The two lowest Pᵉ levels of charges −1, −1, +3 with masses 4, 1, ∞, by a spectral homotopy

Particles 1, 2 and 3 have charges −1, −1, +3 and masses 4, 1, ∞, and move in continuous space. With ħ = 1,
H = p₁²/8 + p₂²/2 − 3/r₁ − 3/r₂ + 1/r₁₂,
where r₁ and r₂ are measured from particle 3.
The Pᵉ sector has L = 1 and even parity. It has no s orbitals, so its continuum starts at E∞ = −4.5, the 2p energy of the pair (1, 3). Enclose its lowest levels E₁ ≤ E₂, relative to the binding energies Bₖ = E∞ − Eₖ, taking the bound on E₃ from a homotopy.

Bounds and the final ranges are rounded outwards (lower ends down, upper ends up), but Ritz values along the path to the nearest. Gaps, shortfalls and margins come from the printed numbers, unless stated otherwise.

The start. Dropping 1/r₁₂ leaves the hydrogenic H(0), whose lowest Pᵉ levels are at least −5.6250 (2p2p), −5.0000 (2p3p), −4.7813 (2p4p), −4.6800 (2p5p), −4.6250 (2p6p), −4.5919 (2p7p), −4.5704 (2p8p), −4.5556 (2p9p) and −4.5450 (2p10p).

The homotopy. H(t) = H(0) + t × 1/r₁₂ increases with t, so a lower bound on a level holds for all later t. Each step picks a t at which level j is still under the known bound ρ on level j + 1, and bounds level j by Temple's inequality, Eⱼ ≥ ⟨H⟩ − σ²/(ρ − ⟨H⟩), for a function of 114 terms with variance σ². It starts from H(0)'s level 6, and rounds each bound down:
t | known | ⟨H(t)⟩ | σ² | new
0.43 | E₆ ≥ −4.5919 | −4.59215 | 1.43e-7 | E₅ ≥ −4.5928
0.85 | E₅ ≥ −4.5928 | −4.59338 | 3.92e-7 | E₄ ≥ −4.5941
1 | E₄ ≥ −4.5941 | −4.62681 | 7.32e-7 | E₃ ≥ −4.6269
So the index falls from 6 to 3, and that level's Ritz value at t = 1 is −4.6268.

The lowest Ritz values along the path, in the homotopy's space of 114 terms:
t | E₁ | E₂ | E₃ | E₄ | E₅
0 | −5.6250 | −5.0000 | −4.7813 | −4.6800 | −4.6250
0.25 | −5.4533 | −4.9224 | −4.7373 | −4.6517 | −4.6053
0.5 | −5.2941 | −4.8509 | −4.6968 | −4.6258 | −4.5873
0.75 | −5.1479 | −4.7856 | −4.6600 | −4.6022 | −4.5708
1 | −5.0151 | −4.7266 | −4.6268 | −4.5809 | −4.5561

Temple and Lehmann. Take the bound on E₃ as ρ = −4.6269. No level lies between E₂ and ρ, so (H − E₂)(H + 4.6269) ≥ 0. Any ψ with ⟨H⟩ < −4.6269 and variance σ² then gives E₂ ≥ ⟨H⟩ − σ²/(−4.6269 − ⟨H⟩). Temple's bound uses the second Rayleigh–Ritz function, and Lehmann's the function that maximizes the right-hand side, among
ψ = AP(Ω) exp(−6r₁ − 0.87r₂) + AP(Ω − 1) exp(−6.9r₁ − 6.9r₂),
where wⱼ = xⱼ + iyⱼ, A = w₁z₂ − z₁w₂, and each P(n) is any polynomial of degree n in r₁, r₂, r₁₂ (absent for n < 0). For φ = A exp(−6r₁ − 0.87r₂), with θᵢ the angle at particle i,
Hφ/φ ≈ −4.87845 − 1.26/r₂ + 1/r₁₂,
[H, r₁₂]φ/φ ≈ −2.5/r₁₂ + 1.5 cos θ₁ + 0.87 cos θ₂,
so a factor 1 + 0.4r₁₂ cancels φ's pole at r₁₂ = 0. The table gives the Ritz upper bound, that function's variance, the two lower bounds, and the gap from Lehmann to Ritz.
Ω | terms | Ritz | σ² | Temple | Lehmann | gap/B₂ | seconds
1 | 5 | −4.693 | 0.0335 | −5.20 | −5.02 | 1.4 | 0.02
2 | 14 | −4.723 | 0.00972 | −4.83 | −4.746 | 0.10 | 0.03
3 | 30 | −4.7264 | 0.00129 | −4.740 | −4.7289 | 0.011 | 0.06
4 | 55 | −4.72655 | 1.73e-4 | −4.7283 | −4.72693 | 0.0017 | 0.2
5 | 91 | −4.726564 | 2.25e-5 | −4.72679 | −4.726613 | 2.2e-4 | 0.4
6 | 140 | −4.7265647 | 2.81e-6 | −4.726593 | −4.7265712 | 2.9e-5 | 1
At Ω = 2, by the unrounded values, Lehmann gives up about 0.0010 in ⟨H⟩ to cut σ² from 0.00972 to 0.00219. Interval arithmetic certifies −4.7265712 ≤ E₂ ≤ −4.7265647, and the upper bound gives the scale B₂ ≈ 0.2266.

A certificate of 9 terms:
ψ = (1 − 0.453r₂ + 0.194r₁₂ + 0.104r₂² − 0.0925r₂r₁₂ − 0.0186r₂³ + 0.00468r₂r₁₂²) A exp(−6r₁ − 0.87r₂) + (−3.07r₂² + 2.2r₂r₁₂) A exp(−6.9r₁ − 6.9r₂)
has ⟨H⟩ ≈ −4.72634 and σ² ≈ 4.67e-4. Subtracting 4.67e-4/0.09944 gives E₂ ≥ −4.7311, which is 0.020 B₂ short of the upper bound. Refitting without each term in turn, with unrounded coefficients, multiplies the shortfall by 17, 6.5, 3.8, 2.2, 2.6, 4.4, 1.8, 1.3, 1.3.

Uncertified moments of three trial functions for E₂, where a cusp is the mean logarithmic slope of ψ/A at contact:
function | Ritz, Ω = 2 | Lehmann, Ω = 2 | Ritz, Ω = 6
⟨r₁⟩ | 0.4173 | 0.4173 | 0.4172
⟨r₂⟩ | 5.625 | 5.445 | 6.122
⟨r₁₂⟩ | 5.648 | 5.470 | 6.143
⟨1/r₁₂⟩ | 0.2399 | 0.2523 | 0.2232
cusp in r₁ (Kato's value: −6) | −5.997 | −6.000 | −6.000
cusp in r₂ (Kato's value: −1.5) | 2.807 | −1.469 | −1.695
cusp in r₁₂ (Kato's value: 0.4) | 0.395 | 0.236 | 0.400

Level 1. The lower bound on E₂, rounded down, now serves as ρ = −4.727, with
ψ = AP(Ω) exp(−6r₁ − 1.7r₂) + AP(Ω − 1) exp(−10r₁ − 10r₂). Its first term has Hφ/φ ≈ −5.945 + 0.4/r₂ + 1/r₁₂.
Ω | terms | Ritz | σ² | Temple | Lehmann | gap/B₁ | seconds
0 | 1 | −4.809 | 0.359 | −9.2 | −9.2 | 8.5 | 0.01
1 | 5 | −4.983 | 0.112 | −5.43 | −5.10 | 0.23 | 0.01
2 | 14 | −5.0106 | 0.0328 | −5.13 | −5.0196 | 0.017 | 0.02
3 | 30 | −5.01457 | 0.00712 | −5.040 | −5.01557 | 0.0019 | 0.04
4 | 55 | −5.015071 | 0.00102 | −5.0187 | −5.015165 | 1.8e-4 | 0.2
5 | 91 | −5.0151213 | 1.27e-4 | −5.01557 | −5.0151310 | 1.9e-5 | 0.5
6 | 140 | −5.01512583 | 1.16e-5 | −5.015167 | −5.01512665 | 1.6e-6 | 1
At Ω = 2, by the unrounded values, Lehmann gives up about 0.0045 in ⟨H⟩ to cut σ² from 0.0328 to 0.00374. So −5.01512665 ≤ E₁ ≤ −5.01512583, and the upper bound gives the scale B₁ ≈ 0.5151.

A certificate of 8 terms:
ψ = (1 + 0.36r₂ + 0.28r₁₂ + 0.17r₂² − 0.2r₁r₂ + 0.2r₁r₁₂ − 0.032r₁₂² + 0.089r₂³) A exp(−6r₁ − 1.7r₂)
has ⟨H⟩ ≈ −5.01268 and σ² ≈ 0.00106. Subtracting 0.00106/0.28568 gives E₁ ≥ −5.0164, which is 0.0025 B₁ short of the upper bound. Refitted without each term in turn, the shortfall grows by factors of 110, 5.6, 6.6, 2.2, 2.3, 2.3, 1.7, 4.5.

What mattered for E₁. With the space at Ω = 5 restricted in one way at a time, the unrounded bounds lie this far from the unrounded Ritz value at Ω = 6, in units of B₁:
restriction | terms | Ritz above | Lehmann below
full space | 91 | 8.8e-6 | 1.0e-5
without exp(−10r₁ − 10r₂) | 56 | 2.1e-5 | 3.1e-5
no r₁₂ in P | 36 | 0.0029 | 0.048
even powers of r₁₂ in P | 56 | 9.2e-5 | 0.0081
P linear in r₁₂ | 61 | 2.1e-5 | 7.5e-4
P quadratic in r₁₂ | 77 | 8.9e-6 | 2.6e-5
exact cusps for each exponential | 59 | 2.1e-5 | 4.5e-5

What the starting level buys:
start at t = 0 | steps in t | E₃ ≥ | margin over E₂'s upper bound, in B₂
E₃ ≥ −4.7813 | none | −4.7813 | too low
E₄ ≥ −4.68 | 0.605 | −4.6817 | 0.20
E₅ ≥ −4.625 | 0.5, 0.995 | −4.6281 | 0.43
E₆ ≥ −4.5919 | 0.43, 0.85, 1 | −4.6269 | 0.44
E₇ ≥ −4.5704 | 0.37, 0.74, 1, 1 | −4.6269 | 0.44
E₈ ≥ −4.5556 | 0.33, 0.655, 0.975, 1, 1 | −4.6269 | 0.44
E₉ ≥ −4.545 | 0.295, 0.585, 0.875, 1, 1, 1 | −4.6269 | 0.44
For comparison, Bazley's method, which replaces 1/r₁₂ by the inverse of the matrix of r₁₂ on 10 hydrogenic states, gives E₃ ≥ −4.6310, a margin of 0.42 B₂.

What follows. Far out, particle 2 feels −2/r, so B = 2/ν² defines an effective quantum number ν. The last 2 columns show how far each lower bound falls short of the best upper one, divided by that level's scale.
k | Bₖ | ν | H(0) | Lehmann
1 | 0.51512583 to 0.51512665 | 1.970 to 1.971 | 1.2 | 1.6e-6
2 | 0.2265647 to 0.2265712 | 2.971 to 2.972 | 1.2 | 2.9e-5